Raising a 2-RDM bound without knowing the answer: 6 electrons in 7 orbitals of [H₂B···H···CN]⁺ with H1 2.46 Å from B and 1.07 Å from C

The reacting complex [H₂B···H···CN]⁺, with H1 2.46 Å from B and 1.07 Å from C, in a straight line. It lies in the yz plane. Bond lengths in Å: C–N 1.14. We keep 6 electrons in 7 atom-centred combinations of RHF/cc-pVDZ orbitals, and freeze the other 14. They are 1 = s(H1), 2 = sp(C→H1), 3 = px(C), 4 = px(N), 5 = py(C), 6 = py(N), 7 = pz(B).

H = Σ h_pq E_pq + ½ Σ (pq|rs)(E_pq E_rs − δ_qr E_ps), where E_pq = a_p†a_q + b_p†b_q, and a and b annihilate up and down electrons. Our bounds are for this finite model, defined by these rounded integrals, with h_pq = h_qp, (pq|rs) = (qp|rs) = (rs|pq) and all others zero. All energies are in millihartree.
h11 = −2310, h22 = −3071, h33 = −2812, h44 = −2577, h55 = −2811, h66 = −2577, h77 = −1246, h12 = −431, h17 = 87, h27 = −51, h34 = −168, h56 = −168
(11|11) = 837, (11|22) = 526, (11|33) = 387, (11|44) = 227, (11|55) = 387, (11|66) = 227, (11|77) = 263, (22|22) = 859, (22|33) = 633, (22|44) = 334, (22|55) = 633, (22|66) = 334, (22|77) = 185, (33|33) = 627, (33|44) = 385, (33|55) = 562, (33|66) = 374, (33|77) = 164, (44|44) = 759, (44|55) = 374, (44|66) = 681, (44|77) = 121, (55|55) = 627, (55|66) = 385, (55|77) = 164, (66|66) = 759, (66|77) = 121, (77|77) = 520
(12|12) = 14, (13|13) = 5, (14|14) = 1, (15|15) = 5, (16|16) = 1, (17|17) = 4, (23|23) = 81, (24|24) = 3, (25|25) = 81, (26|26) = 3, (34|34) = 7, (35|35) = 32, (36|36) = 1, (45|45) = 1, (46|46) = 39, (56|56) = 7
(11|12) = 10, (11|17) = 5, (11|27) = 8, (11|34) = −11, (11|56) = −11, (22|12) = −4, (22|17) = 5, (22|27) = 7, (22|34) = −21, (22|56) = −21, (33|12) = −13, (33|17) = 1, (33|27) = 4, (33|34) = −6, (33|56) = −6, (44|12) = −8, (44|17) = −1, (44|27) = 3, (44|34) = −10, (44|56) = −9, (55|12) = −13, (55|17) = 1, (55|27) = 4, (55|34) = −6, (55|56) = −6, (66|12) = −8, (66|17) = −1, (66|27) = 3, (66|34) = −9, (66|56) = −10, (77|12) = −4, (77|17) = 10, (77|27) = −7, (77|34) = −2, (77|56) = −2
(12|17) = 2, (12|27) = 1, (13|14) = −1, (13|23) = 3, (13|24) = −1, (15|16) = −1, (15|25) = 3, (15|26) = −1, (17|27) = −1, (23|24) = −12, (23|37) = −1, (25|26) = −12, (25|57) = −1, (34|56) = 5, (35|46) = 5, (36|45) = 1

We want a good lower bound on the energy E of the lowest singlet, and will compare with a trial state only at the end. The variational 2-RDM (two-electron reduced density matrix) lower bound, or bootstrap, is a semidefinite program. Its unknowns are the one- and two-body moments (expectation values), and it minimizes ⟨H⟩ under conditions that the true state meets. The moments that it finds, the minimizer, need not be those of any state. They can be taken real, and averaged over spin rotations and the changes of orbitals' signs that leave H unchanged. We start with the sum rules ⟨N⟩ = 6, ⟨E_pq N⟩ = 6⟨E_pq⟩ and ⟨S²⟩ = 0, and with ⟨O†O⟩ ≥ 0 for every O that removes two electrons (the P condition), adds two (Q) or moves one (G). At each step we try further conditions, going on to larger ones, up to a limit, if none gains much. We shortlist them by their results, and from that list keep the cheapest that gains at least three quarters as much as the best.

For orbital 1, say, α1 = a1†a1, β1 = b1†b1, α1′ = 1 − α1, n1 = E11, q1 = n1 − 1, S1 is its spin, and s1 projects on single occupation. Numbers are computed in floating point unless they are called proved. Proved bounds are rounded outwards. Unproved energies and gains can be off by 1 in their last digit, as we round them so that they add up. Working uses the printed numbers, an expectation value given without working uses the unrounded moments, and a 0 may be a small number rounded.

Step 1. P, Q and G give −11255.993. We show a few of the moments, rounded, in units of 10⁻⁴.
moment | meaning | minimizer
q1 | excess electrons in s(H1) | −1154
q2 | excess electrons in sp(C→H1) | 1009
n7 | electrons in pz(B) | 152
q1q2 | excess electrons in s(H1) times excess electrons in sp(C→H1) | −4070
q5q6 | excess electrons in py(C) times excess electrons in py(N) | −3651
q3q4 | excess electrons in px(C) times excess electrons in px(N) | −3651
S5·S6 | spin correlation of py(C) and py(N) | −4721
S3·S4 | spin correlation of px(C) and px(N) | −4721
S1·S2 | spin correlation of s(H1) and sp(C→H1) | −4335
E34E65 | electrons from px(N) to px(C) and from py(C) to py(N) | 10931
E21 | an electron from s(H1) to sp(C→H1) | 9659
E43 | an electron from px(C) to px(N) | 9270

Erdahl's T1 condition is ⟨O†O + OO†⟩ ≥ 0 for any sum O of products of three annihilators. The three-body terms cancel. T2 is like T1, but for products of a creator followed by two annihilators. The negative eigenvalues of the whole T1 matrix, over spin orbitals, add up to −994 in those units, with most weight on products of the orbitals 125 (5%), 123 (5%), 126 (5%) and 124 (5%). Those of T2 add up to −4656, led by 2†12 (3%), 1†12 (2%), 5†56 (2%) and 3†34 (2%).

To find the numbered tests, we scan thousands of simple inequalities at the minimizer, and pick a few that it breaks, favouring short ones with a large estimated gain.

(1) This tests the amplitude for moving two electrons from px(C) and px(N) to py(C) and py(N) with the T2 operators u = b3†a5a6, v = b3†a3a4 and w = b2†a2a4, writing (u,v) for ⟨u†v + vu†⟩.
(u,u) = ⟨β3′α5α6 + β3α5′α6′⟩ = ⟨β3 − β3α5 − β3α6 + α5α6⟩ = 4970 − 2073 − 2909 + 13 = 1
(v,v) = ⟨α3β3′α4 + α3′β3α4′⟩ = ⟨β3 − α3β3 + α3α4 − β3α4⟩ = 4970 − 1797 + 13 − 3160 = 26
(w,w) = ⟨α2β2′α4 + α2′β2α4′⟩ = ⟨β2 − α2β2 + α2α4 − β2α4⟩ = 5505 − 2566 + 2720 − 2889 = 2770
(u,v) = ⟨a5†a6†a4a3⟩ = −12
(u,w) = 0
(v,w) = ⟨−a2†b3†b2a3⟩ = 169
For O = 19u + 11v − w, (O,O) = 361(1) + 121(26) + 2770 + 418(−12) − 38(0) − 22(169) = −2457, which is impossible.

Braces limit O to some orbitals. Three sets in braces give the orbitals for each of O's three factors. Doublet or quartet limits O to that spin. We can ask that a few orbitals have a positive reduced density matrix, with only the electron numbers and spins that the other orbitals can complete. Its higher moments are new unknowns, shared with any other condition on those orbitals.
A condition's cost is its number of Lagrange multipliers: one for an equation or inequality, and r(r + 1)/2 for each spin block with r rows, which makes 3724 for P, Q and G. Its least eigenvalue is that of its matrix at the current minimizer, in the moments' units, with a row for each distinct product of operators. Its gain is the rise in the bound when we add it and solve again. A density matrix has a row for each allowed state. Higher moments are chosen to make the least eigenvalue as large as possible, even where kept conditions share them.
To search for good orbitals for a type of condition, we estimate the gains of many choices, solve with up to three of the most promising, and list the best. Other candidates may just take the orbitals of a numbered test. In all we solve with 14 conditions, and list 6.
condition | cost | least eigenvalue | gain
(1) with any coefficients | 6 | −5.8 | 0.059
quartet T2 on {3,5,6} | 45 | −5.7 | 0.011
density matrix of {2,5,6} | 105 | −1.1 | 0.172
T2 on {2,3}†{4,6}{2,3,5} | 378 | −10 | 0.260
T1 on {1,2}{1,3,5}{2,4,6} | 543 | −24 | 0.756
T2 on {3,4,5,6}†{1,2}{1,2,7} | 606 | −28 | 1.097
We keep T2 on {3,4,5,6}†{1,2}{1,2,7}, and the bound rises to −11254.896.

Step 2. From here on we mostly pick moments that have changed a lot, or that a test below depends on.
moment | meaning | last minimizer | minimizer
q2q6 | excess electrons in sp(C→H1) times excess electrons in py(N) | 155 | 143
q5q6 | excess electrons in py(C) times excess electrons in py(N) | −3651 | −3665
S1·S4 | spin correlation of s(H1) and px(N) | 237 | 203
S1·S6 | spin correlation of s(H1) and py(N) | 237 | 203
E52² | a pair from sp(C→H1) to py(C) | −120 | −204

The negative eigenvalues of T1 add up to −823, led by 256 (5%), 234 (5%), 566 (4%) and 344 (4%). Those of T2 add up to −4557, led by 5†56 (2%), 3†34 (2%), 6†56 (2%) and 4†34 (2%).

(2) X = β2 + α5 + β5 + α6 + β6 − 2 takes integer values, so X(X − 1) ≥ 0.
⟨½X(X − 1)⟩ = ⟨3 − 2 β2 − 2 α5 − 2 β5 − 2 α6 − 2 β6 + β2α5 + β2β5 + β2α6 + β2β6 + α5β5 + α5α6 + β5α6 + α5β6 + β5β6 + α6β6⟩ = −4, which is impossible.

(3) This tests the amplitude for moving two electrons from px(C) and px(N) to py(C) and py(N) with the T2 operators u = b1†a3a4, v = b1†a5a6 and w = b4†a2a4.
(u,u) = ⟨β1′α3α4 + β1α3′α4′⟩ = ⟨β1 − β1α3 − β1α4 + α3α4⟩ = 4414 − 2297 − 2121 + 14 = 10
(v,v) = ⟨β1′α5α6 + β1α5′α6′⟩ = ⟨β1 − β1α5 − β1α6 + α5α6⟩ = 4414 − 2291 − 2126 + 14 = 11
(w,w) = ⟨α2α4β4′ + α2′α4′β4⟩ = ⟨β4 + α2α4 − α2β4 − α4β4⟩ = 5027 + 2726 − 2875 − 1860 = 3018
(u,v) = ⟨a5†a6†a4a3⟩ = −12
(u,w) = ⟨−a3†b4†b1a2⟩ = −120
(v,w) = 0
For O = 20u + 16v + w, (O,O) = 400(10) + 256(11) + 3018 + 640(−12) + 40(−120) + 32(0) = −2646, which is impossible.

We solve with 15 conditions, and list 7.
condition | cost | least eigenvalue | gain
(3) with any coefficients | 6 | −4.0 | 0.063
T2 on {1,2,7}†{5,6}{5,6} | 84 | −15 | 0.145
density matrix of {2,5,6} | 105 | −0.98 | 0.169
(2) for every choice of orbitals | 105 | – | 0.023
quartet T2 on {3,4,5,6} | 300 | −16 | 0.422
T2 on {1,4}†{4,6}{2,3,5} | 378 | −4.3 | 0.083
T1 on {3,5}{1,4,6}{1,2,3,5,6} | 940 | −15 | 0.639
We keep T1 on {3,5}{1,4,6}{1,2,3,5,6}, and the bound rises to −11254.257.

Step 3.
moment | meaning | last minimizer | minimizer
s2 | sp(C→H1) singly occupied | 5809 | 5784
S3·S6 | spin correlation of px(C) and py(N) | −335 | −367
S4·S5 | spin correlation of px(N) and py(C) | −335 | −366
E21 | an electron from s(H1) to sp(C→H1) | 9665 | 9677
E21E71 | electrons from s(H1) to sp(C→H1) and from s(H1) to pz(B) | −530 | −533

The negative eigenvalues of T1 add up to −645, led by 234 (4%), 123 (4%), 256 (4%) and 344 (3%). Those of T2 add up to −3811, led by 2†12 (2%), 3†34 (2%), 5†56 (2%) and 4†34 (2%).

(4) This tests the amplitude for moving two electrons from s(H1) to sp(C→H1) and pz(B) with the T2 operators u = b2†a1a2, v = b1†a2a7, w = b3†a1a3 and x = b5†a1a5.
(u,u) = ⟨α1α2β2′ + α1′α2′β2⟩ = ⟨β2 + α1α2 − α1β2 − α2β2⟩ = 53
(v,v) = ⟨β1′α2α7 + β1α2′α7′⟩ = ⟨β1 − β1α2 − β1α7 + α2α7⟩ = 1548
(w,w) = ⟨α1α3β3′ + α1′α3′β3⟩ = ⟨β3 + α1α3 − α1β3 − α3β3⟩ = 3021
(x,x) = ⟨α1α5β5′ + α1′α5′β5⟩ = ⟨β5 + α1α5 − α1β5 − α5β5⟩ = 3021
(u,v) = ⟨a7†b2†b1a1⟩ = −267
(u,w) = ⟨−a2†b3†b2a3⟩ = 144
(u,x) = ⟨−a2†b5†b2a5⟩ = 144
(v,w) = 0
(v,x) = 0
(w,x) = ⟨−a3†b5†b3a5⟩ = 218
For O = 19u + 3v − w − x, (O,O) = 361(53) + 9(1548) + 3021 + 3021 + 114(−267) − 38(144) − 38(144) − 6(0) − 6(0) + 2(218) = −1839, which is impossible.

Three-positivity is ⟨O†O⟩ ≥ 0 for every O with terms of degree one and three, with the three-body moments as new unknowns.
We solve with 25 conditions, and list 11.
condition | cost | least eigenvalue | gain
(4) alone | 1 | – | 0.064
(4) with any coefficients | 10 | −5.2 | 0.082
density matrix of {2,3,4} | 105 | −0.68 | 0.099
quartet T2 on {3,4,5,6} | 300 | −7.5 | 0.097
quartet T2 on {1,2,3,4} | 300 | −14 | 0.180
T2 on {1,2,7}†{3,4}{5,6} | 378 | −13 | 0.151
T1 on {1,2,4}{1,3,4}{2,3,4,7} | 650 | −21 | 0.316
density matrix of {1,2,3,4} | 902 | −0.80 | 0.693
three-positivity on {2,3,4} | 1094 | −3.0 | 0.057
T2 on {1,2,3,4,5,6,7}†{3,4}{5,6} | 2002 | −13 | 0.250
T1 on {1,2,3,4,5,6} | 2695 | −29 | 1.717
We keep T1 on {1,2,3,4,5,6}, and the bound rises to −11252.540.

Step 4.
moment | meaning | last minimizer | minimizer
S1·S3 | spin correlation of s(H1) and px(C) | −209 | −194
S1·S5 | spin correlation of s(H1) and py(C) | −209 | −194
S2·S4 | spin correlation of sp(C→H1) and px(N) | −222 | −206
E21 | an electron from s(H1) to sp(C→H1) | 9677 | 9685
E65 | an electron from py(C) to py(N) | 9273 | 9288

The negative eigenvalues of T1 add up to −235, led by 125 (9%), 123 (9%), 357 (5%) and 467 (4%). Those of T2 add up to −1819, led by 2†12 (3%), 1†12 (2%), 6†12 (2%) and 4†12 (2%).

T2′ extends T2 by letting each of its two squares add its own single annihilators, on any of the same orbitals, to O.
We solve with 13 conditions, and list 8.
condition | cost | least eigenvalue | gain
quartet T2 on {1,2,3,4} | 300 | −3.4 | 0.023
density matrix of {1,2,3,4} | 902 | −0.32 | 0.208
T2 on {1,2,7}†{1,5,6}{2,5,6} | 1074 | −9.6 | 0.069
three-positivity on {1,2,3} | 1094 | −1.4 | 0.013
density matrices of {1,2,3,5} and {1,2,3,6} | 1804 | −0.20 | 0.337
three-positivity on {1,2,3,5} | 5732 | −10 | 0.271
all of T1 | 6958 | −12 | 0.793
T2′ on {1,2,4,5,6}†{2,3,4,6}{2,4,5,6} | 9403 | −19 | 1.114
We keep T2′ on {1,2,4,5,6}†{2,3,4,6}{2,4,5,6}, and the bound rises to −11251.426.

Step 5.
moment | meaning | last minimizer | minimizer
q3q5 | excess electrons in px(C) times excess electrons in py(C) | −1140 | −1087
q3q6 | excess electrons in px(C) times excess electrons in py(N) | 1122 | 1064
q4q5 | excess electrons in px(N) times excess electrons in py(C) | 1122 | 1067
E43 | an electron from px(C) to px(N) | 9289 | 9306
E65 | an electron from py(C) to py(N) | 9288 | 9300

The negative eigenvalues of T1 add up to −166, led by 125 (12%), 123 (12%), 112 (9%) and 126 (5%). Those of T2 add up to −960, led by 2†12 (4%), 4†12 (3%), 6†12 (3%) and 3†12 (3%).

We solve with 8 conditions, and list 6.
condition | cost | least eigenvalue | gain
density matrix of {2,3,4,6} | 902 | −0.14 | 0.438
three-positivity on {2,3,4,6} | 5732 | −5.1 | 0.285
all of T1 | 6958 | −15 | 0.548
three-positivity on {1,2,4,6,7} | 21330 | −19 | 1.028
T2 on {1,2,3,4,5,6} | 27531 | −13 | 0.726
T2′ on {1,2,3,4,6,7} | 30201 | −31 | 1.092
We keep three-positivity on {1,2,4,6,7}, and the bound rises to −11250.398.

Step 6.
moment | meaning | last minimizer | minimizer
S2·S5 | spin correlation of sp(C→H1) and py(C) | 202 | 186
S3·S6 | spin correlation of px(C) and py(N) | −345 | −319
S4·S5 | spin correlation of px(N) and py(C) | −343 | −318
E43 | an electron from px(C) to px(N) | 9306 | 9325
E65 | an electron from py(C) to py(N) | 9300 | 9314

The negative eigenvalues of T2 add up to −316, led by 4†34 (4%), 3†34 (3%), 6†56 (3%) and 5†12 (3%).

We solve with 4 conditions, and list 3.
condition | cost | least eigenvalue | gain
three-positivity on {2,3,4,6} | 5732 | −4.5 | 0.269
quartet T2 | 10878 | −5.9 | 0.026
T2 on {1,2,3,4,5,6} | 27531 | −11 | 0.277
We keep three-positivity on {2,3,4,6}, and the bound rises to −11250.129.

We stop here, as the conditions' gains have become small next to their total so far.

How much is still missing? The bound has risen by 5.864, while the sum of T2's negative eigenvalues, in units of 10⁻⁴, has gone from −4656 to −379. But that sum can't see what T2 itself misses, so a small one doesn't mean a small gap. To know, we need an upper bound.
A configuration lists the number of electrons in each orbital. The upper bound comes from a trial state, here the lowest singlet eigenvector, at −11248.938. Its main configurations, with their weights rounded down, are 1111110 23.6%, 0211110 10.6%, 2011110 6.4%, 1111020 6.1%, 1102110 6.1%, 1120110 6.0%. So the gap was 7.055 and is now 1.191, with 83% of it closed.

These six additions cost 40706. Leaving out each addition in turn would lose 0.000, 0.000, 0.183, 0.619, 1.012 and 0.269. So T1 on {3,5}{1,4,6}{1,2,3,5,6}, for one, could now be dropped. For comparison, P, Q and G would leave 2.809 with all of T1 at a cost of 6958, or 0.809 with all of T2′ at a cost of 74781.

For the conditions that we kept, the Lagrange multipliers write H as a constant plus terms with nonnegative expectation values (a sum-of-squares certificate, too long to print). Rounding them and the trial state, checking in exact arithmetic and rounding the result outwards proves −11250.130 ≤ E ≤ −11248.937.
Evaluating the certificate in the trial state shows where the remaining gap is, rounded so as to add up: 0.023 in P, 0.020 in Q, 0.371 in G, 0.109 in T1 on {1,2,3,4,5,6}, 0.389 in T2′ on {1,2,4,5,6}†{2,3,4,6}{2,4,5,6}, 0.141 in three-positivity on {1,2,4,6,7} and 0.138 in three-positivity on {2,3,4,6}. The other conditions have under 0.001 each.